Conditions for an energy difference from 2-RDM bounds: two C–H σ bonds and one C–O σ bond of methoxyamine with its C–O bond stretched to 2.00 Å

Methoxyamine (CH₅NO, SMILES CON), with its C–O bond stretched from 1.41 to 2.00 Å. Bond lengths in Å: C–H5, C–H6 1.09. We keep 6 electrons in 6 localized RHF/def2-SVP orbitals, and freeze the other 20. Filled in the mean field: 1 = σ(C–O), 2 = σ(C–H5), 3 = σ(C–H6). Empty: 4 = σ*(C–O), 5 = σ*(C–H5), 6 = σ*(C–H6).

H = Σ h_pq E_pq + ½ Σ (pq|rs)(E_pq E_rs − δ_qr E_ps), where E_pq = a_p†a_q + b_p†b_q, and a and b annihilate up and down electrons. Our bounds are for this finite model, defined by these rounded integrals, with h_pq = h_qp, (pq|rs) = (qp|rs) = (rs|pq) and all others zero. Repulsion integrals under 12 were replaced by their mean field. All energies are in millihartree.
h11 = −2436, h22 = −2852, h33 = −2852, h44 = −2311, h55 = −1968, h66 = −1968, h12 = −64, h13 = −64, h14 = −278, h15 = −37, h16 = −37, h23 = −152, h24 = −23, h25 = −284, h26 = −58, h34 = −23, h35 = −58, h36 = −284, h45 = −12, h46 = −12, h56 = 14
(11|11) = 620, (11|22) = 317, (11|33) = 317, (11|44) = 522, (11|55) = 314, (11|66) = 314, (22|22) = 707, (22|33) = 409, (22|44) = 417, (22|55) = 635, (22|66) = 411, (33|33) = 707, (33|44) = 417, (33|55) = 411, (33|66) = 635, (44|44) = 551, (44|55) = 413, (44|66) = 413, (55|55) = 626, (55|66) = 412, (66|66) = 626
(14|14) = 173, (23|23) = 16, (24|24) = 27, (25|25) = 152, (26|26) = 19, (34|34) = 27, (35|35) = 19, (36|36) = 152, (45|45) = 23, (46|46) = 23, (56|56) = 20
(11|12) = 18, (11|13) = 18, (11|14) = −111, (11|24) = 26, (11|25) = 56, (11|34) = 26, (11|36) = 56, (11|45) = 20, (11|46) = 20, (11|56) = −12, (22|14) = 105, (22|15) = 25, (22|23) = 18, (22|34) = −14, (22|35) = 29, (22|36) = 93, (22|46) = −26, (33|14) = 105, (33|16) = 25, (33|23) = 18, (33|24) = −14, (33|25) = 93, (33|26) = 29, (33|45) = −26, (44|12) = 14, (44|13) = 14, (44|24) = 16, (44|25) = 96, (44|34) = 16, (44|36) = 96, (44|56) = −14, (55|14) = 103, (55|15) = 21, (55|35) = 21, (55|36) = 96, (55|46) = −20, (66|14) = 103, (66|16) = 21, (66|25) = 96, (66|26) = 21, (66|45) = −20
(12|24) = 16, (12|25) = 12, (12|45) = 12, (13|34) = 16, (13|36) = 12, (13|46) = 12, (14|15) = 13, (14|16) = 13, (14|25) = 37, (14|36) = 37, (15|45) = 12, (16|46) = 12, (23|26) = 15, (23|35) = 15, (23|56) = 13, (24|45) = 21, (25|36) = 40, (26|35) = 13, (26|56) = 16, (34|46) = 21, (35|56) = 16

Let Δ be the energy of the lowest triplet with 6 electrons less that of the lowest singlet with 6, which is a spin gap within these orbitals. The difference of two lower bounds only estimates Δ. A rigorous window takes each lower bound against the other state's upper bound, so its width is the sum of the two gaps. Which conditions narrow it? The variational 2-RDM (two-electron reduced density matrix) lower bound, or bootstrap, is a semidefinite program. Its unknowns are the one- and two-body moments (expectation values), and it minimizes ⟨H⟩ under conditions that the true state meets. The moments that it finds, the minimizer, need not be those of any state. They can be taken real, and averaged over spin rotations. For an open shell, averaging over rotations makes the program smaller but the bound weaker. We start with the sum rules ⟨N⟩ = 6, ⟨E_pq N⟩ = 6⟨E_pq⟩ and ⟨S²⟩ = 0 for the singlet, or ⟨N⟩ = 6, ⟨E_pq N⟩ = 6⟨E_pq⟩ and ⟨S²⟩ = 2 for the triplet, and with ⟨O†O⟩ ≥ 0 for every O that removes two electrons (the P condition), adds two (Q) or moves one (G). At each step we try further conditions, going on to larger ones, up to a limit, if none gains much. We shortlist them by their results, and from that list keep for both states the cheapest that narrows the window at least two thirds as much as the best. Where a cost differs between the states we give the larger.

For orbital 1, say, α1 = a1†a1, β1 = b1†b1, α1′ = 1 − α1, n1 = E11, m1 = 2 − n1, q1 = n1 − 1, S1 is its spin, and z1 and s1 project on zero and single occupation. Numbers are computed in floating point unless they are called proved. Proved bounds are rounded outwards. Unproved energies and gains can be off by 1 in their last digit, as we round them so that they add up. Working uses the printed numbers, an expectation value given without working uses the unrounded moments, and a 0 may be a small number rounded.

The upper bounds come from trial states. Their main configurations are given as the number of electrons in each orbital, with their weights rounded down.
With 6 electrons, the lowest singlet eigenvector is at −10177.841, with 222000 93.6%, 022200 3.8%, 202020 0.73%, 220002 0.73%, 122100 0.33%, 112110 0.12%.
With 6 electrons, the lowest triplet eigenvector is at −9956.522, with 122100 94.8%, 122010 0.76%, 122001 0.76%, 102120 0.75%, 120102 0.75%, 221100 0.63%.
They put Δ at 221.319.

Step 1. P, Q and G leave gaps of 3.916 and 17.624. So the difference of the two lower bounds has an error of −13.708, and the window on Δ has width 21.540.

We look at the singlet. We show a few of the moments, rounded, in units of 10⁻⁴. We mostly pick ones that differ a lot from the trial state's, or that a test below depends on.
moment | meaning | trial state | minimizer
z2 | σ(C–H5) empty | 82 | 100
m1m2 | holes in σ(C–O) times holes in σ(C–H5) | 32 | 140
m1m3 | holes in σ(C–O) times holes in σ(C–H6) | 32 | 140
n4n5 | electrons in σ*(C–O) times electrons in σ*(C–H5) | 37 | 146
S2·S6 | spin correlation of σ(C–H5) and σ*(C–H6) | 3 | 11
E52² | a pair from σ(C–H5) to σ*(C–H5) | −1757 | −1868
E63² | a pair from σ(C–H6) to σ*(C–H6) | −1757 | −1868
Against the trial state, the minimizer changes the terms of H that move no electrons by +6.06. Among the others, it saves most on moving a pair from σ(C–H5) to σ*(C–H5) (−1.69), then a pair from σ(C–H6) to σ*(C–H6) (−1.69), then a pair from σ(C–H5) to σ*(C–O) (−0.88).
With K = n4 + n5 + n6 electrons excited, ⟨K(K − 1)⟩/⟨K⟩ would be 1 for double excitations alone. It is 1.03 in the trial state and 1.47 in the minimizer, whose excitations come in larger bunches.

To find the numbered tests, we scan thousands of simple inequalities at the minimizer, and pick a few that it breaks, favouring short ones with a large estimated gain.

(1) W = S2·S5 − 2 S2·S6 vanishes unless σ(C–H5) has an unpaired electron. If only orbital 5 has one too, W ≥ −¾, and if only 6 has, W ≥ −½. If both have, W is −¼ in the quartet and ¼ ± ½√7 in the doublets. So, rounding down, W ≥ −(9/8) s2.
⟨(9/8) s2 + S2·S5 − 2 S2·S6⟩ = (9/8)(18) + (−13) − 2(11) = −14.75, which is impossible. The trial state gives 11.9. Mixing in 14.75/26.65 ≈ 55% of the trial state would repair it, so alone it can close at most that much of the gap.

We look at the triplet. The unit is now 10⁻³.
moment | meaning | trial state | minimizer
s1 | σ(C–O) singly occupied | 986 | 791
s4 | σ*(C–O) singly occupied | 983 | 797
m2n5 | holes in σ(C–H5) times electrons in σ*(C–H5) | 35 | 97
S1·S5 | spin correlation of σ(C–O) and σ*(C–H5) | 2 | 16
E52² | a pair from σ(C–H5) to σ*(C–H5) | −174 | −259
Against the trial state, the minimizer changes the terms of H that move no electrons by +25.43. Among the others, it saves most on moving a pair from σ(C–H5) to σ*(C–H5) (−12.90), then a pair from σ(C–H6) to σ*(C–H6) (−12.90), then a pair from σ(C–O) to σ*(C–O) (−12.49).

Erdahl's T1 condition is ⟨O†O + OO†⟩ ≥ 0 for any sum O of products of three annihilators. The three-body terms cancel.
(2) This tests the spins and occupations of σ(C–O), σ(C–H5) and σ*(C–H5) with the T1 operators u = b1a2a5, v = a1a2b5 and w = a1b2a5, writing (u,v) for ⟨u†v + vu†⟩.
(u,u) = ⟨β1α2α5 + β1′α2′α5′⟩ = ⟨α2′ − β1α2′ + β1α5 − α2′α5⟩ = 35 − 24 + 11 − 23 = −1, which is already impossible
(v,v) = ⟨α1α2β5 + α1′α2′β5′⟩ = ⟨α2′ − α1α2′ + α1β5 − α2′β5⟩ = 35 − 14 + 11 − 25 = 7
(w,w) = ⟨α1β2α5 + α1′β2′α5′⟩ = ⟨β2′ − α1β2′ + α1α5 − β2′α5⟩ = 35 − 24 + 22 − 25 = 8
(u,v) = ⟨−a1†b5†b1a5⟩ = 11
(u,w) = ⟨−a1†b2†b1a2⟩ = 10
(v,w) = ⟨−a2†b5†b2a5⟩ = 2
For O = 2u − v − w, (O,O) = 4(−1) + 7 + 8 − 4(11) − 4(10) + 2(2) = −69, which is impossible. The trial state gives 6.9.

(3) The spin of σ(C–O) can couple to σ*(C–H5) only while that holds one electron, and S1·S5 is −¾ in a singlet and ¼ in a triplet. So S1·S5 ≤ ¼ s5.
⟨¼ s5 − S1·S5⟩ = ¼(30) − 16 = −8.5, which is impossible. The trial state gives 1.2.

T2 is like T1, but for products of a creator followed by two annihilators. T2′ extends T2 by letting each of its two squares add its own single annihilators, on any of the same orbitals, to O. Braces limit O to some orbitals. Three sets in braces give the orbitals for each of O's three factors. We can ask that a few orbitals have a positive reduced density matrix, with only the electron numbers and spins that the other orbitals can complete. Its higher moments are new unknowns, shared with any other condition on those orbitals.
A condition's cost is its number of Lagrange multipliers: one for an equation or inequality, and r(r + 1)/2 for each spin block with r rows, which makes 2034 for P, Q and G. Its gain is the rise in the bound when we add it and solve again.
To search for good orbitals for a type of condition, we estimate the gains of many choices for one state, solve with up to three of the most promising, and list the best for that state. Other candidates may just take the orbitals of a numbered test. In all we solve with 15 conditions, and list 9.
condition | cost | singlet's gain | triplet's gain | error | width
(1) alone | 1 | 0.055 | 0.000 | −13.763 | 21.485
(3) alone | 1 | 0.000 | 1.278 | −12.430 | 20.262
density matrix of {1,5} | 15 | 0.000 | 1.301 | −12.407 | 20.239
T1 on {3,4,6} | 37 | 0.140 | 2.314 | −11.534 | 19.086
T1 on {1,2,5} | 37 | 0.019 | 2.779 | −10.948 | 18.742
(2) for every choice of orbitals | 60 | 0.000 | 6.284 | −7.424 | 15.256
density matrix of {2,5,6} | 105 | 0.106 | 0.958 | −12.856 | 20.476
T1 on {1,2}{2,6}{3,5} | 126 | 0.103 | 6.211 | −7.600 | 15.226
T2′ on {1,4}†{2,5}{2,5} | 139 | 0.022 | 3.036 | −10.694 | 18.482
We keep (2) for every choice of orbitals, and the gaps become 3.916 and 11.340.

Step 2. The triplet has the larger gap. The unit is now 10⁻⁴.
moment | meaning | trial state | minimizer
q1 | excess electrons in σ(C–O) | 135 | 1106
s1 | σ(C–O) singly occupied | 9857 | 8806
m2n5 | holes in σ(C–H5) times electrons in σ*(C–H5) | 354 | 667
S2·S4 | spin correlation of σ(C–H5) and σ*(C–O) | 20 | 99
E52² | a pair from σ(C–H5) to σ*(C–H5) | −1739 | −2134

The negative eigenvalues of the whole T1 matrix, over spin orbitals, add up to −1765 in those units, with most weight on products of the orbitals 235 (9%), 236 (9%), 245 (8%) and 346 (8%). Those of T2 add up to −4971, led by 4†25 (3%), 4†36 (3%), 5†36 (3%) and 6†25 (3%).

(4) The spin of σ*(C–O) can couple to σ(C–H5) only while that holds one electron. So S2·S4 ≤ ¼ s2.
⟨¼ s2 − S2·S4⟩ = ¼(303) − 99 = −23.25, which is impossible. The trial state gives 5.7. So alone it can close at most 23.25/28.95 ≈ 80% of the gap.

(5) This tests the amplitude for moving an electron from σ(C–H5) to σ*(C–O) with the T1 operators u = a2b4a5, v = b2a4a5 and w = a2b2a5.
(u,u) = ⟨α2β4α5 + α2′β4′α5′⟩ = ⟨α2′ − α2′β4 − α2′α5 + β4α5⟩ = 284 − 170 − 162 + 93 = 45
(v,v) = ⟨β2α4α5 + β2′α4′α5′⟩ = ⟨β2′ − β2′α4 − β2′α5 + α4α5⟩ = 284 − 170 − 172 + 118 = 60
(w,w) = ⟨α2β2α5 + α2′β2′α5′⟩ = ⟨α5 + α2′β2′ − α2′α5 − β2′α5⟩ = 250 + 133 − 162 − 172 = 49
(u,v) = ⟨−a2†b4†b2a4⟩ = 66
(u,w) = ⟨−b4†b2α2′ + b4†b2α5⟩ = −0 + (−28) = −28
(v,w) = ⟨a4†a2β2′ − a4†a2α5⟩ = 0 − (−3) = 3
For O = 3u − 2v + w, (O,O) = 9(45) + 4(60) + 49 − 12(66) + 6(−28) − 4(3) = −278, which is impossible. The trial state gives 119.

We solve with 26 conditions, and list 11. From a long list like this one we also drop some at random, but never the best of all for that state.
condition | cost | singlet's gain | triplet's gain | error | width
(4) alone | 1 | 0.000 | 0.231 | −7.193 | 15.025
(5) with any coefficients | 6 | 0.000 | 0.192 | −7.232 | 15.064
T1 on {2}{5}{2,4} | 7 | 0.000 | 0.373 | −7.051 | 14.883
density matrix of {2,4} | 15 | 0.000 | 0.460 | −6.964 | 14.796
T2′ on {4}†{5}{2,5} | 46 | 0.000 | 0.167 | −7.257 | 15.089
T1 on {3}{4,6}{2,3,6} | 51 | 0.031 | 1.363 | −6.092 | 13.862
T1 on {1,2}{1,4,5}{1,4,5} | 130 | 0.548 | 1.154 | −6.818 | 13.554
T1 on {2,3,4,5} | 220 | 0.294 | 1.897 | −5.821 | 13.065
density matrices of {2,4,5}, {3,4,6} and {4,5,6} | 315 | 0.739 | 5.630 | −2.533 | 8.887
T2 on {4,6}†{2,3}{4,5,6} | 378 | 0.084 | 1.745 | −5.763 | 13.427
T2′ on {2,3,5}†{4}{2,3,5} | 396 | 0.007 | 1.160 | −6.271 | 14.089
We keep the density matrices of {2,4,5}, {3,4,6} and {4,5,6}, and the gaps become 3.177 and 5.710.

Step 3. The triplet has the larger gap.
moment | meaning | trial state | minimizer
m2 | holes in σ(C–H5) | 268 | 366
q1 | excess electrons in σ(C–O) | 135 | 272
s1 | σ(C–O) singly occupied | 9857 | 9698
E52² | a pair from σ(C–H5) to σ*(C–H5) | −1739 | −1888
E63² | a pair from σ(C–H6) to σ*(C–H6) | −1739 | −1888

Doublet or quartet limits O to that spin.
We solve with 27 conditions, and list 11.
condition | cost | singlet's gain | triplet's gain | error | width
T2 on {3,6}†{2,4}{2,5} | 126 | 0.061 | 0.130 | −2.464 | 8.696
quartet T1 | 210 | 0.463 | 0.336 | −2.660 | 8.088
T2 on {2,3,4}†{2,3}{5,6} | 378 | 0.197 | 0.046 | −2.684 | 8.644
T2′ on {1,2,3}†{5}{1,2,3} | 396 | 0.061 | 0.188 | −2.406 | 8.638
density matrices of {1,2,3}, {1,4,6}, {2,4,6} and {3,4,5} | 420 | 0.221 | 0.994 | −1.760 | 7.672
density matrix of {1,2,4,5} | 860 | 0.561 | 1.008 | −2.086 | 7.318
T1 on {1,2,3,4,5} | 875 | 0.873 | 1.338 | −2.068 | 6.676
T2′ on {2,5}†{3,5,6}{3,4,5,6} | 898 | 0.131 | 0.312 | −2.352 | 8.444
T2 on {2,5}†{3,6}{1,2,3,4,5,6} | 991 | 0.313 | 0.740 | −2.106 | 7.834
T2′ on {2,3,4,5,6}†{2}{1,2,3,4,5,6} | 2603 | 0.760 | 0.818 | −2.475 | 7.309
all of T1 | 2695 | 2.280 | 4.498 | −0.315 | 2.109
We keep all of T1, and the gaps become 0.897 and 1.212.

For comparison, P, Q and G would leave 0.897 and 1.308 with all of T1 at a cost of 2695, or 0.066 and 1.408 with all of T2′ at a cost of 30201.

For the member of the multiplet with Sz = S, which S₊ annihilates, instead of the average over rotations, P, Q and G alone would cost 5772 and leave an energy gap of 1.602 for the triplet.

For the conditions that we kept, the Lagrange multipliers write H as a constant plus terms with nonnegative expectation values (a sum-of-squares certificate, too long to print). Rounding them and the trial states, checking in exact arithmetic and rounding the result outwards proves −10178.739 ≤ E(singlet) ≤ −10177.840 and −9957.735 ≤ E(triplet) ≤ −9956.521.
So 220.105 ≤ Δ ≤ 222.218.